A ladder of bounds on the lowest ¹Σ⁺, ³Σ⁺ and ³Π levels of BeLiH⁶⁺ (line with spacings R and 3R/2, R = 1 bohr)

Two electrons move in the continuum around fixed nuclei: Li, Be and H lie on a line in that order, with spacings R and 3R/2, where R = 1. In atomic units Ĥ = h₁ + h₂ + 1/r₁₂, with h = −∇²/2 − 3/r_Li − 4/r_Be − 1/r_H. Energies omit the nuclear repulsion, 12/1 + 4/1.5 + 3/2.5 ≈ 15.867. The point group is C∞v, of whose rotations about the z axis only multiples of 45° are used to sort the states. In each of the sectors ¹Σ⁺ (totally symmetric), ³Σ⁺ and ³Π (transforming like x), the levels are E₀ ≤ E₁ ≤ …, with each multiplet counted once. Enclose E₀.

Bounds are rounded outwards (lower ones and ρ down, upper ones up). Percentage gaps come from the printed numbers.

The simplest bound unites the centres. With the hydrogen-like g_A = −∇²/2 − 8/r_A, h = (3/8)g_Li + (1/2)g_Be + (1/8)g_H, so dropping the repulsion and filling each g's shells gives at least −64 for singlets (1s²) and −40 for triplets (1s 2s). The states of h below −2.54 are counted by the eigenvalues above 1 of its Birman–Schwinger kernel. Expanding that in 1518 Sturmians, with a bound on the rest, shows that eigenvalue number 15 is at most 0.958, so there are only 14: 6×σ + 3×π + δ. Gaussian orbitals |i⟩ approximate those, and 3×σ + 2×π more allow for correlation. Bounds on their residuals prove h ≥ Σ eᵢ|i⟩⟨i| − 2.54(1 − P), where P projects on all 21. These are the main ones used below, with their radius about the centre of charge, their mean inverse distance from each kind of centre (which shows where they sit) and their e:

orbital | √⟨r²⟩ | ⟨1/r_Li⟩ | ⟨1/r_Be⟩ | ⟨1/r_H⟩ | e
1σ | 0.476 | 1.16 | 3.82 | 0.64 | −11.797
2σ | 0.903 | 3.02 | 1.37 | 0.44 | −8.491
1π | 1.06 | 0.98 | 1.19 | 0.53 | −5.062
3σ | 1.39 | 0.62 | 1.13 | 1.09 | −4.678
4σ | 1.3 | 1.06 | 1.02 | 0.59 | −3.904
5σ | 1.8 | 0.98 | 0.75 | 0.48 | −3.467
2π | 1.6 | 0.83 | 0.80 | 0.55 | −3.341
3π | 2.2 | 0.54 | 0.65 | 0.45 | −2.659

¹Σ⁺ has 9·10/2 (σ⊗σ) + 5·6/2 (π⊗π) + 1·2/2 (δ⊗δ) = 61 configurations. ³Σ⁺ has 9·8/2 (σ⊗σ) + 5·4/2 (π⊗π) = 46 configurations. ³Π has 9·5 (σ⊗π) + 5·1 (π⊗δ) = 50 configurations. Without repulsion a configuration has its bare energy, the sum of its e. A state with an electron outside P is only known to lie above −11.797 − 2.54 = −14.337, a ceiling on every bound from these orbitals. Bazley's projection restores part of the repulsion: by Cauchy–Schwarz, 1/r₁₂ is at least the operator that is (Q r₁₂ Q)⁻¹ on a set Q of configurations and 0 elsewhere, so that replacement lowers every level.

Alone in Q, a configuration is lifted by 1/⟨r₁₂⟩, which is less than its true ⟨1/r₁₂⟩, while the others stay at their bare energies. The lowest few are:

sector | configuration | bare | ⟨r₁₂⟩ | bare + 1/⟨r₁₂⟩ | ⟨1/r₁₂⟩
¹Σ⁺ | (1σ)² | −11.797 − 11.797 = −23.594 | 0.5847 | −21.88 | 2.37
¹Σ⁺ | 1σ 2σ | −11.797 − 8.491 = −20.288 | 0.9313 | −19.21 | 1.47
¹Σ⁺ | (2σ)² | −8.491 − 8.491 = −16.982 | 0.7673 | −15.68 | 1.87
¹Σ⁺ | 1σ 3σ | −11.797 − 4.678 = −16.475 | 1.286 | −15.70 | 1.07
³Σ⁺ | 1σ 2σ | −11.797 − 8.491 = −20.288 | 1.094 | −19.37 | 1.02
³Σ⁺ | 1σ 3σ | −11.797 − 4.678 = −16.475 | 1.326 | −15.72 | 0.891
³Σ⁺ | 1σ 4σ | −11.797 − 3.904 = −15.701 | 1.342 | −14.96 | 0.878
³Σ⁺ | 1σ 5σ | −11.797 − 3.467 = −15.264 | 1.831 | −14.72 | 0.667
³Π | 1σ 1π | −11.797 − 5.062 = −16.859 | 1.130 | −15.97 | 1.04
³Π | 1σ 2π | −11.797 − 3.341 = −15.138 | 1.532 | −14.49 | 0.768
³Π | 1σ 3π | −11.797 − 2.659 = −14.456 | 2.129 | −13.99 | 0.594
³Π | 2σ 1π | −8.491 − 5.062 = −13.553 | 1.269 | −12.76 | 0.919

With Q made of all configurations of the lowest orbitals (15 s in all), each sector's first two levels are bounded as follows:

orbitals | size of Q in ¹Σ⁺ | E₀ ≥ | E₁ ≥ | size of Q in ³Σ⁺ | E₀ ≥ | E₁ ≥ | size of Q in ³Π | E₀ ≥ | E₁ ≥
1 | 1 | −21.884 | −20.288 | 0 | −20.288 | −16.475 | 0 | −16.859 | −15.138
2 | 3 | −21.825 | −19.114 | 1 | −19.374 | −16.475 | 0 | −16.859 | −15.138
4 | 4 | −21.816 | −19.113 | 1 | −19.374 | −16.475 | 2 | −15.973 | −15.138
5 | 7 | −21.783 | −19.110 | 3 | −19.363 | −15.714 | 3 | −15.967 | −15.138
7 | 16 | −21.766 | −19.061 | 10 | −19.343 | −15.710 | 5 | −15.964 | −15.138
14 | 28 | −21.751 | −19.057 | 18 | −19.336 | −15.683 | 21 | −15.928 | −14.477
17 | 39 | −21.694 | −19.021 | 27 | −19.334 | −15.674 | 32 | −15.923 | −14.443
21 | 61 | −21.603 | −18.943 | 46 | −19.294 | −15.642 | 50 | −15.882 | −14.437

For a normalized ψ of K symmetrized correlated Gaussians, λ = ⟨Ĥ⟩ is an upper bound and r = (Ĥ − λ)ψ is the residual. If λ < ρ ≤ E₁, then (Ĥ − E₀)(Ĥ − ρ) ≥ 0, which gives Temple's E₀ ≥ λ − ‖r‖²/(ρ − λ). Even with half its kinetic energy, h is certified to stay above −22. So with T the electrons' kinetic energy and any s > 0, Ĥ + c ≥ (T + s)/2 for c = 44 + s/2. Dividing the product by Ĥ + c discounts the residual's short wavelengths, and gives the weighted bound E₀ ≥ λ − μ(ρ + c)/(ρ − λ) for a certified μ ≥ 2⟨r|(T + s)⁻¹|r⟩. Both norms are rounded up far enough to cover the rounding of λ.

¹Σ⁺ has ρ = −18.943, s = 10 and c = 49:

K | λ | ‖r‖² | μ | Temple's bound | weighted bound | seconds
4 | −21.153 | 84.6 | 0.422 | −59.5 | −26.893 | 0.1
8 | −21.356 | 55.4 | 0.133 | −44.4 | −23.013 | 0.3
16 | −21.407 | 30.0 | 0.0325 | −33.6 | −21.804 | 0.6
32 | −21.4202 | 15.0 | 0.00450 | −27.48 | −21.4749 | 1.2
64 | −21.42205 | 6.23 | 0.000448 | −23.94 | −21.42749 | 3.2
128 | −21.422214 | 2.27 | 3.41×10⁻⁵ | −22.338 | −21.422628 | 10
256 | −21.4222253 | 1.04 | 3.92×10⁻⁶ | −21.842 | −21.4222729 | 31

In the last row ρ − λ = 2.4792253, so the weighted bound subtracts 3.92×10⁻⁶·30.057/2.4792253 ≤ 0.0000476.

³Σ⁺ has ρ = −15.642, s = 10 and c = 49:

K | λ | ‖r‖² | μ | Temple's bound | weighted bound | seconds
4 | −19.050 | 78.3 | 0.402 | −42.1 | −22.985 | 0.07
8 | −19.214 | 51.7 | 0.117 | −33.7 | −20.307 | 0.2
16 | −19.263 | 29.8 | 0.0283 | −27.50 | −19.524 | 0.3
32 | −19.2750 | 12.8 | 0.00373 | −22.80 | −19.3093 | 0.9
64 | −19.27653 | 5.02 | 0.000365 | −20.66 | −19.27988 | 2.6
128 | −19.276667 | 2.17 | 3.10×10⁻⁵ | −19.874 | −19.276952 | 9.6
256 | −19.2766777 | 0.947 | 4.29×10⁻⁶ | −19.538 | −19.2767171 | 40

In the last row ρ − λ = 3.6346777, so the weighted bound subtracts 4.29×10⁻⁶·33.358/3.6346777 ≤ 0.0000394.

³Π has ρ = −14.437, s = 10 and c = 49 (its Gaussians also reach ³Φ, which Bazley's bound puts above −14.337):

K | λ | ‖r‖² | μ | Temple's bound | weighted bound | seconds
4 | −15.667 | 48.2 | 0.224 | −54.9 | −21.962 | 0.2
8 | −15.804 | 33.1 | 0.0811 | −40.1 | −17.855 | 0.4
16 | −15.843 | 21.7 | 0.0219 | −31.3 | −16.382 | 1.0
32 | −15.8534 | 8.62 | 0.00379 | −21.94 | −15.9459 | 2.7
64 | −15.8548 | 3.57 | 0.000678 | −18.38 | −15.8714 | 7.0
128 | −15.85511 | 2.91 | 0.000130 | −17.91 | −15.85828 | 20
256 | −15.855152 | 1.15 | 3.23×10⁻⁵ | −16.667 | −15.855940 | 71

In the last row ρ − λ = 1.418152, so the weighted bound subtracts 3.23×10⁻⁵·34.563/1.418152 ≤ 0.000788.

Here are the lower bounds together. In brackets is each one's gap to the best upper bound, relative to the ionization energy (the ion's ground energy, from a separate trial function, less this level's upper bound: −11.794 + 21.422 = 9.628 for ¹Σ⁺, −11.794 + 19.276 = 7.482 for ³Σ⁺, −11.794 + 15.855 = 4.061 for ³Π).

method | ¹Σ⁺ | ³Σ⁺ | ³Π
united centres | −64 (442%) | −40 (277%) | −40 (595%)
bare | −23.594 (23%) | −20.288 (14%) | −16.859 (25%)
Bazley, one configuration | −21.884 (4.8%) | −19.374 (1.3%) | −15.974 (2.9%)
Bazley, 21 orbitals | −21.603 (1.9%) | −19.294 (0.23%) | −15.882 (0.66%)
Temple | −21.842 (4.4%) | −19.538 (3.5%) | −16.667 (20%)
weighted | −21.4222729 (0.00049%) | −19.2767171 (0.00053%) | −15.855940 (0.019%)
E₀ ∈ | [−21.4222729, −21.4222253] | [−19.2767171, −19.2766777] | [−15.855940, −15.855152]

³Σ⁺ − ¹Σ⁺ is in [2.1455082, 2.1455952], and the first row whose bound on ³Σ⁺ proves that order is "bare". ³Π − ¹Σ⁺ is in [5.5662853, 5.5671209], and the first row whose bound on ³Π proves that order is "bare". Adding at least 15.866 for the centres puts ¹Σ⁺ above −5.557, at least 8.040 above separated ground-state Be²⁺ + Li³⁺ + H⁺ (at most −(4 − 5/16)² ≤ −13.597, by a screened 1s² trial function). Adding at least 15.866 for the centres puts ³Σ⁺ above −3.411, at least 9.089 above separated ground-state Be³⁺ + Li²⁺ + H⁺ (−8 − 9/2 = −12.5). The lowest triplet is ³Σ⁺, as the same methods give ³Π ≥ −15.855940 and at least −14.337 in every other sector. The last trial functions have these means, which are not bounds (Σ runs over the electrons, and equivalent centres are averaged):

state | kinetic energy | r₁₂ | 1/r₁₂ | Σ1/r_Li | Σ1/r_Be | Σ1/r_H
¹Σ⁺ | 12.868 | 0.699 | 1.960 | 2.619 | 6.789 | 1.235
³Σ⁺ | 13.858 | 1.12 | 0.991 | 4.166 | 5.137 | 1.080
³Π | 10.069 | 1.23 | 0.956 | 2.120 | 4.843 | 1.146